Barta's bound for the XXZ model on a polyhedron of 8 triangles and 12 quadrilaterals

For 18 spins 1/2, H = Σ (−SᵢˣSⱼˣ − SᵢʸSⱼʸ + 2 SᵢᶻSⱼᶻ) over 36 bonds: the path 1–2–…–16, 1–9, 1–11, 2–13, 2–17, 3–14, 4–7, 4–8, 4–17, 4–18, 5–14, 6–10, 6–15, 7–9, 9–17, 9–18, 11–13, 11–15, 11–16, 12–14, 14–16, 17–18. Bound the lowest energy E with total Sᶻ = 0, and the step from E to the lowest energy with Sᶻ = 1.

Bounds are rounded outwards (lower ones down, upper ones up) unless marked “about”, and the stars' minima are rounded down. Errors and the step's range come from the printed bounds.

Every exchange element is −1/2, though the graph has odd loops, so E ≥ min Hψ/ψ for any ψ > 0 on the 48,620 configurations with 9 spins down. If a counts antiparallel bonds, ψ = 1 has Hψ/ψ = 18 − 1.5a. As a is at most 29 and averages 36×2×9×9/(18×17) = 324/17, −25.5 ≤ E ≤ −10.588.

Take ψ = tᵃ with t = 1.33. Exchanging an antiparallel bond's spins adds −½t^(the change in a) to the diagonal energy. The worst configuration at 13 of the 23 values of a:
a | configurations | down spins of the worst | Hψ/ψ
29 | 8 | {2,4,6,8,9,11,12,14,16} | −11 − ½(3t⁻¹ + 6t⁻³ + 7t⁻⁴ + 8t⁻⁵ + 5t⁻⁶) ≥ −15.935
27 | 72 | {2,4,6,8,9,11,13,14,15} | −9 − ½(2t + t⁻¹ + t⁻² + 14t⁻³ + 3t⁻⁴ + 4t⁻⁵ + 2t⁻⁶) ≥ −15.105
25 | 592 | {1,3,5,7,9,11,13,15,17} | −7 − ½(6t + 5t⁻¹ + 6t⁻² + 5t⁻³ + 2t⁻⁴ + t⁻⁵) ≥ −16.069
23 | 2528 | {2,4,5,7,10,11,12,15,17} | −5 − ½(t² + 9t + 3 + 5t⁻¹ + t⁻² + 2t⁻³ + 2t⁻⁴) ≥ −16.277
21 | 5616 | {2,3,4,6,7,11,12,16,17} | −3 − ½(2t⁴ + t³ + 8t + 1 + 6t⁻¹ + 3t⁻²) ≥ −16.229
20 | 6904 | {1,3,4,5,7,8,11,13,15} | −2 − ½(t⁶ + t⁵ + 2t³ + t² + 3t + 1 + 7t⁻¹ + 4t⁻²) ≥ −16.343
19 | 7360 | {1,3,4,5,7,8,11,13,16} | −1 − ½(t⁶ + t⁵ + 2t³ + 3t² + 4t + 6t⁻¹ + 2t⁻²) ≥ −16.336
17 | 5232 | {2…8,11,13} | 1 − ½(t⁶ + 2t⁵ + t⁴ + 2t³ + 3t² + 3t + t⁻¹ + t⁻² + 3t⁻³) ≥ −15.791
15 | 2096 | {1,2,6,7,8,9,11,12,13} | 3 − ½(2t⁶ + 2t⁵ + 3t³ + 3t² + t + 1 + 2t⁻¹ + t⁻³) ≥ −15.009
13 | 584 | {1,6…11,13,15} | 5 − ½(2t⁶ + 3t⁵ + t⁴ + 3t³ + t² + t + 1 + t⁻¹) ≥ −14.297
11 | 120 | {1,2,5,6,11…15} | 7 − ½(2t⁷ + 2t⁴ + 2t³ + 5t) ≥ −9.169
9 | 32 | {1,2,3,5,11,12,13,14,16} | 9 − ½(t⁷ + t⁶ + 2t⁵ + t⁴ + 2t³ + t² + t) ≥ −7.077
6 | 4 | {1,2,3,11…16} | 12 − ½(4t⁷ + 2t⁶) ≥ −8.258
The other values of a give at least −16.314, so E ≥ −16.343. Raising t worsens the row a = 20, and lowering it a = 25. Numerically, those values of a hold 4.2% and 15% of the true state's weight.

For comparison, a star of d bonds with Sᶻ = m has its lowest level at −Δ/4 − ½√((d+1)²/4 + (Δ² − 1)m²) if |m| ≤ (d − 1)/2, where Δ = 2 is the zz coupling. Its polarized states, at Δd/4, lie higher. H is half the sum of the stars of 3, 4 and 6 bonds around every site, with the minima −0.5 − ½√(2² + 3×1²), −0.5 − ½√(2.5² + 3×1.5²) and −0.5 − ½√(3.5² + 3×2.5²), so E ≥ ½(−8×1.823 − 6×2.303 − 4×3.284) = −20.769.

The eigenvector certifies −14.55588 ≤ E ≤ −14.55587. Barta's and Rayleigh's bounds, each optimized, with parameters counted after symmetry and errors relative to that upper end:
  tᵃ (1 parameter, 0.2 s): −16.315 (12%) and −14.220 (2.3%)
  a factor per bond (6 parameters, 0.2 s): −15.689 (7.8%) and −14.383 (1.2%)
  + pairs at distance 2 (20 parameters, 0.4 s): −15.456 (6.2%) and −14.460 (0.66%)
  + all pairs (29 parameters, 0.6 s): −15.382 (5.7%) and −14.482 (0.51%)
Rayleigh's best t is about 1.413, and at its unrounded value Barta's bound is about −24.9.

With 8 spins down, such functions give [−15.697, −14.812]. So by them alone the step lies between −15.697 + 14.482 = −1.215 and −14.812 + 15.382 = 0.57, which doesn't even show its sign. That sector's eigenvector certifies [−14.93722, −14.93721], and the two eigenvectors narrow the difference to [−0.38135, −0.38133].